Ground-state bootstrap of two planar rotors with dipole-like coupling

The angles φⱼ have period 2π, and nⱼ = −i ∂/∂φⱼ has no cut-off. H = n₁² + n₂² + V, with
  V = −2 cos φ₁ − 2 cos φ₂ − 0.75 cos(φ₁ + φ₂) − 0.25 cos(φ₁ − φ₂).
Bound the ground energy E₀ on both sides.

Bounds, including derived ones, are rounded outwards (lower ones down, upper ones up). Gaps and growth factors come from the printed numbers.

The ground state is invariant under (φ₁, φ₂) → (−φ₁, −φ₂) and (φ₁, φ₂) → (φ₂, φ₁). For an angle θ, write i[H, θ] = 2κm with [θ, m] = i, and V′ = i[m, V]. The stationarity of m sin tθ is the recursion 2κt⟨m cos tθ m⟩ = ⟨V′ sin tθ⟩ − ½κt³⟨cos tθ⟩. For instance, at t = 1:
  θ = φ₁ + φ₂: κ = 2, m = 0.5n₁ + 0.5n₂, V′ = sin φ₁ + sin φ₂ + 0.75 sin(φ₁ + φ₂)
    ⟨m cos θ m⟩ = (3 + 4⟨cos φ₁⟩ + 4⟨cos φ₂⟩ − 8⟨cos(φ₁ + φ₂)⟩ − 4⟨cos(2φ₁ + φ₂)⟩ − 4⟨cos(φ₁ + 2φ₂)⟩ − 3⟨cos(2φ₁ + 2φ₂)⟩)/32
  θ = φ₁: κ = 1, m = n₁, V′ = 2 sin φ₁ + 0.75 sin(φ₁ + φ₂) + 0.25 sin(φ₁ − φ₂)
    ⟨m cos θ m⟩ = (8 − 4⟨cos φ₁⟩ + 4⟨cos φ₂⟩ − 8⟨cos 2φ₁⟩ − 3⟨cos(2φ₁ + φ₂)⟩ − ⟨cos(2φ₁ − φ₂)⟩)/16
  θ = φ₁ − φ₂: κ = 2, m = 0.5n₁ − 0.5n₂, V′ = sin φ₁ − sin φ₂ + 0.25 sin(φ₁ − φ₂)
    ⟨m cos θ m⟩ = (1 + 4⟨cos φ₁⟩ + 4⟨cos φ₂⟩ − 8⟨cos(φ₁ − φ₂)⟩ − 4⟨cos(2φ₁ − φ₂)⟩ − 4⟨cos(φ₁ − 2φ₂)⟩ − ⟨cos(2φ₁ − 2φ₂)⟩)/32

For a real periodic F, H is the local energy ε = (H exp F)/exp F plus a positive form in the operators ∂ⱼ − ∂ⱼF. Take
  F = 0.9 cos φ₁ + 0.9 cos φ₂ + 0.1 cos(φ₁ + φ₂)
  ∂₁F = −0.9 sin φ₁ − 0.1 sin(φ₁ + φ₂)
  ∂₂F = −0.9 sin φ₂ − 0.1 sin(φ₁ + φ₂)
  ε = −0.82 − 1.19 cos φ₁ − 1.19 cos φ₂ + 0.405 cos 2φ₁ − 0.55 cos(φ₁ + φ₂) − 0.25 cos(φ₁ − φ₂) + 0.405 cos 2φ₂ + 0.09 cos(2φ₁ + φ₂) + 0.09 cos(φ₁ + 2φ₂) + 0.01 cos(2φ₁ + 2φ₂)
A sum of squares proves ε ≥ −3.02, so E₀ ≥ −3.02. With more harmonics,
  F = 1.23 cos φ₁ + 1.23 cos φ₂ − 0.07 cos 2φ₁ + 0.12 cos(φ₁ + φ₂) + 0.03 cos(φ₁ − φ₂) − 0.07 cos 2φ₂
  ε = −1.5478 − 0.7823 cos φ₁ − 0.7823 cos φ₂ + 0.47645 cos 2φ₁ − 0.5016 cos(φ₁ + φ₂) − 0.1564 cos(φ₁ − φ₂) + 0.47645 cos 2φ₂ − 0.1722 cos 3φ₁ + 0.1476 cos(2φ₁ + φ₂) + 0.0369 cos(2φ₁ − φ₂) + 0.1476 cos(φ₁ + 2φ₂) + 0.0369 cos(φ₁ − 2φ₂) − 0.1722 cos 3φ₂ + 0.0098 cos 4φ₁ − 0.0168 cos(3φ₁ + φ₂) − 0.0042 cos(3φ₁ − φ₂) + 0.0144 cos(2φ₁ + 2φ₂) + 0.0009 cos(2φ₁ − 2φ₂) − 0.0168 cos(φ₁ + 3φ₂) − 0.0042 cos(φ₁ − 3φ₂) + 0.0098 cos 4φ₂
Now ε ≥ −2.829, so E₀ ≥ −2.829.

At level L, an operator O combines products of up to L of V's exponentials, and of up to L − 1 with one nⱼ. Every state has ⟨O†O⟩ ≥ 0, and the ground state is stationary and has ⟨O†[H, O]⟩ ≥ 0 too. The least and greatest ⟨H⟩ that they allow bound E₀, by exactly checked semidefinite duals. The gap is from the lower bound to the best trial energy, relative to the zero-point energy, E₀ − min V ≈ 2.27.

L | operators | lower, from ⟨O†O⟩ alone | lower | upper | gap | seconds
1 | 11 | −2.96 | −2.92 | none | 0.082 | 0.1
2 | 43 | −2.753 | −2.7382 | −2.27 | 0.0015 | 0.3
3 | 99 | −2.7382 | −2.734805 | −2.690 | 8.8×10⁻⁶ | 3

Trial states give E₀ ≤ −2.7283 (a product state) and E₀ ≤ −2.734785 (all |nⱼ| ≤ 15). With constraints left out at level 2:

restriction | lower | distance from the best trial energy grows by
no exponential multiplies an nⱼ | −2.780 | ×13
only multiples of one term's angle | −2.7390 | ×1.2
⟨O†[H, O]⟩ ≥ 0 only at level 1, stationarity kept | −2.751 | ×4.7
no new operator uses φ₁ + φ₂ | −2.7390 | ×1.2
no new operator uses φ₁ − φ₂ | −2.7391 | ×1.3

The constraints bound other means too. The last two columns are uncertified.

mean of | certified at level 2, with ⟨H⟩ ≤ the trial energy | an optimum of ⟨O†O⟩ ≥ 0 at level 1 | product state
cos(φ₁ − φ₂) | [0.5928, 0.5998] | 0.60 | 0.62
cos(φ₁ + φ₂) | [0.6376, 0.6446] | 0.65 | 0.62
cos φ₁ | [0.7829, 0.7877] | 0.79 | 0.79
n₁² | [0.511, 0.525] | 0.41 | 0.52
n₁n₂ | [0.0377, 0.0406] | 0.026 | 0 within 10⁻⁴

O = −sin φ₁ + sin φ₂ + 0.1 sin(φ₁ − φ₂) has zero mean, ⟨O[H, O]⟩ ≤ 1.185 and ⟨O²⟩ ≥ 0.56, so E₁ − E₀ ≤ 2.117 (diagonalization gives 1.932). Second-order perturbation theory gives −4.16, which is provably too low. The harmonic approximation min V + ½Σω, with min V ≈ −5 and ω ≈ 2.24, 2.65, gives −2.555, which is provably too high.